An infinite chain with unequal bonds of CaTe, with a cell of 12.3 bohr and model ions

The chain runs along x with period a = 12.3 bohr, and each cell holds Ca at (0, 0, 0) and Te at (0.4, 0, 0), given as (x/a, y, z) with y and z in bohr. The atoms are clamped model ions, with Z = 2, r_c = 1.75 for Ca, and Z = 6, r_c = 1 for Te. They repel as point charges, and attract an electron by −Z[erf(2r/r_c + 2) + erf(2r/r_c − 2)]/2r. Electrons, N = 8 per cell, move in all of three-dimensional space with kinetic energy p²/2 and repulsion 1/r (atomic units). Bound the ground-state energy per cell, e, in the limit of long periodic supercells. Then do the same for a second geometry (zigzag chain), with N = 8. That chain runs along x with period a = 9.3 bohr, and each cell holds Ca at (0, 1.4, 0) and Te at (1/2, −1.4, 0), given as (x/a, y, z) with y and z in bohr.

Bounds are rounded outwards (lower ones down, upper ones up). Gaps, percentages and bounds on energy differences come from the printed numbers.

From below. Replace the repulsion by erf(r/s)/r with s = 1.8, which is smaller and has a positive Fourier transform. Its energy then lies above its tangent at any reference charge (Onsager). Neutralize each ion by Gaussian clouds ∝ exp(−r²/w²), with the charges Ca 2 (w = 3.9); Te 6 (w = 1.8). The electrons become independent, and a cloud of charge q adds q erf(r/√(w² + s²))/r to its ion's potential, which makes it short-ranged:

r | 0.5 | 1 | 2 | 3 | 5
Ca | 0.44 | 0.29 | −0.17 | −0.20 | −0.040
Te | 1.7 | −0.47 | −0.79 | −0.19 | −0.0066

The constants per cell are −N/(s√π) = −2.508 for the electrons' self-energy, −6.904 for the clouds', and 0.372 from the leftover repulsions Σqq′ erfc(d/√(w² + w′² + s²))/d between sites at distance d. They come from these pairs, at unrounded d:

pair | d | number per cell | energy
Ca–Te | 4.920 | 1 | 0.330
Ca–Te | 7.380 | 1 | 0.041
others | – | – | 0.0009

Neumann walls can only lower the levels, so cut space at a centred tube of cross-section 11 × 11. Outside it the potential exceeds −0.028, so nothing there lies below the Fermi level, −0.137. Each screened ion's potential is negative from the walls on, so adding its mirror images lowers the potential inside and makes it periodic. Those bands are certified with 3032 cosine and plane waves, where a Schur complement for the others costs 0.0033, and on 14 k-points, where concavity in k costs 0.0013. With both allowances they sum to at least −1.826, and the occupied ones, with all but the farthest waves' part of that complement, are:

band | parity | near k = 0 | sampled range | electrons | energy
1 | even in y, even in z | −0.464 | about −0.464 | 2 | −0.927
2 | even in y, even in z | −0.168 | −0.175 to −0.168 | 2 | −0.343
3 | odd in y, even in z | −0.139 | −0.139 to −0.137 | 2 | −0.277
4 | even in y, odd in z | −0.139 | −0.139 to −0.137 | 2 | −0.277
The energies total −1.824. Concavity, the farthest waves and rounding take off another 0.002.

From above. Take Bloch orbitals that vanish on the walls (2537 waves, periodic parts frozen around each of 5 k-points). Confining the electric field to the tube can only raise its energy (Thomson), which bounds the electrostatics by an Ewald sum over mirror images, whose cores only repel. The freezing damps exchange at separation r by no more than a factor 1 − (r/33)², and what lies beyond is negative and dropped.

trial state | kinetic | ions and Hartree ≤ | exchange ≤ | e ≤ | time
unpolarized | 2.852 | −9.682 | −2.020 | −8.85 | 2 s

The lower bound depends on the clouds as follows, each with its own s. The sums list the three constants in the order above, and gaps are relative to the trial state's exchange energy.

clouds | s | constants + bands | e ≥ | gap to −8.85, over 2.020 | time
points (w = 0) | 2.7 | −1.672 − 8.358 + 0.024 − 1.977 | −11.99 | 155% | 4 s
Ca 2 (w = 3.9); Te 6 (w = 1.8) | 1.8 | −2.508 − 6.904 + 0.372 − 1.826 | −10.87 | 100% | 4 s

At fixed clouds, s trades two losses, measured here in the best trial state: the dropped repulsion erfc(r/s)/r, mirror images included, and the energy of the density's fluctuations about its mean.

s | dropped repulsion | fluctuations | constants + bands | e ≥
0.81 | 0.176 | 3.71 | −5.572 − 8.008 + 0.300 − 0.404 | −13.69
1.3 | 0.448 | 1.78 | −3.472 − 7.504 + 0.328 − 0.767 | −11.42
1.8 | 0.835 | 1.00 | −2.508 − 6.904 + 0.372 − 1.826 | −10.87
2.2 | 1.20 | 0.685 | −2.052 − 6.417 + 0.415 − 2.980 | −11.04
2.7 | 1.68 | 0.452 | −1.672 − 5.841 + 0.481 − 4.500 | −11.54

The walls can also be moved in. The spreads are the electrons' uncertified rms y and z.

tube | potential outside ≥ | e ≥ (Neumann) | spread | e ≤ (Dirichlet) | spread
7 × 7 | −0.24 | −11.43 | some at the floor | −8.19 | 1.30, 1.30
9 × 9 | −0.079 | −10.96 | 1.63, 1.63 | −8.72 | 1.46, 1.46
11 × 11 | −0.028 | −10.87 | 1.59, 1.59 | −8.85 | 1.56, 1.56

So −10.87 ≤ e ≤ −8.85, a gap of 0.253 per electron. Per cell it is 100% of the trial exchange energy and 23% of the upper bound's size. Narrowing the tube to 7 × 7 costs 0.56 below and 0.66 above, and there the proved floor outside, which is not sharp, limits the Fermi level. At s = 1.8 the two losses make up 41.3% and 49.5% of the gap, and the band sum's allowances 0.2%, which leaves 9.0% for the rest.

The second chain. With s = 1.8 and the clouds Ca 2 (w = 3.8); Te 6 (w = 1.8), the pair terms include 0.412 from 2 Ca–Te at 5.428 and 0.009 from 1 Ca–Ca at 9.300. In a tube of 14 × 11, the floor outside is −0.027 and the bands fill to −0.139:

band | parity | near k = 0 | sampled range | electrons | energy
1 | even in z | −0.472 | −0.472 to −0.469 | 2 | −0.940
2 | even in z | −0.164 | −0.195 to −0.164 | 2 | −0.361
3 | even in z | −0.156 | −0.156 to −0.149 | 2 | −0.305
4 | odd in z | −0.147 | −0.147 to −0.139 | 2 | −0.285
The energies total −1.891. Concavity, the farthest waves and rounding take off another 0.004.

trial state | kinetic | ions and Hartree ≤ | exchange ≤ | e ≤ | time
unpolarized | 2.795 | −9.697 | −1.994 | −8.89 | 2 s

clouds | s | constants + bands | e ≥ | gap to −8.89, over 1.994 | time
points (w = 0) | 2.7 | −1.672 − 8.358 + 0.020 − 1.988 | −12.00 | 156% | 4 s
Ca 2 (w = 3.8); Te 6 (w = 1.8) | 1.8 | −2.508 − 6.913 + 0.421 − 1.895 | −10.90 | 101% | 3 s

s | dropped repulsion | fluctuations | constants + bands | e ≥
0.81 | 0.171 | 3.73 | −5.572 − 8.018 + 0.330 − 0.393 | −13.66
1.3 | 0.436 | 1.80 | −3.472 − 7.514 + 0.366 − 0.788 | −11.41
1.8 | 0.815 | 1.02 | −2.508 − 6.913 + 0.421 − 1.895 | −10.90
2.2 | 1.17 | 0.697 | −2.052 − 6.425 + 0.478 − 3.066 | −11.07
2.7 | 1.65 | 0.462 | −1.672 − 5.849 + 0.564 − 4.609 | −11.57

tube | potential outside ≥ | e ≥ (Neumann) | spread | e ≤ (Dirichlet) | spread
10 × 7 | −0.23 | −11.35 | some at the floor | −8.49 | 1.88, 1.31
12 × 9 | −0.076 | −10.95 | 2.02, 1.60 | −8.81 | 1.97, 1.47
14 × 11 | −0.027 | −10.90 | 1.99, 1.57 | −8.89 | 2.02, 1.56

So −10.90 ≤ e ≤ −8.89, a gap of 0.251 per electron. Per formula unit, the second energy minus the first lies between −2.05 and 1.98, though the upper bounds alone differ by −0.04.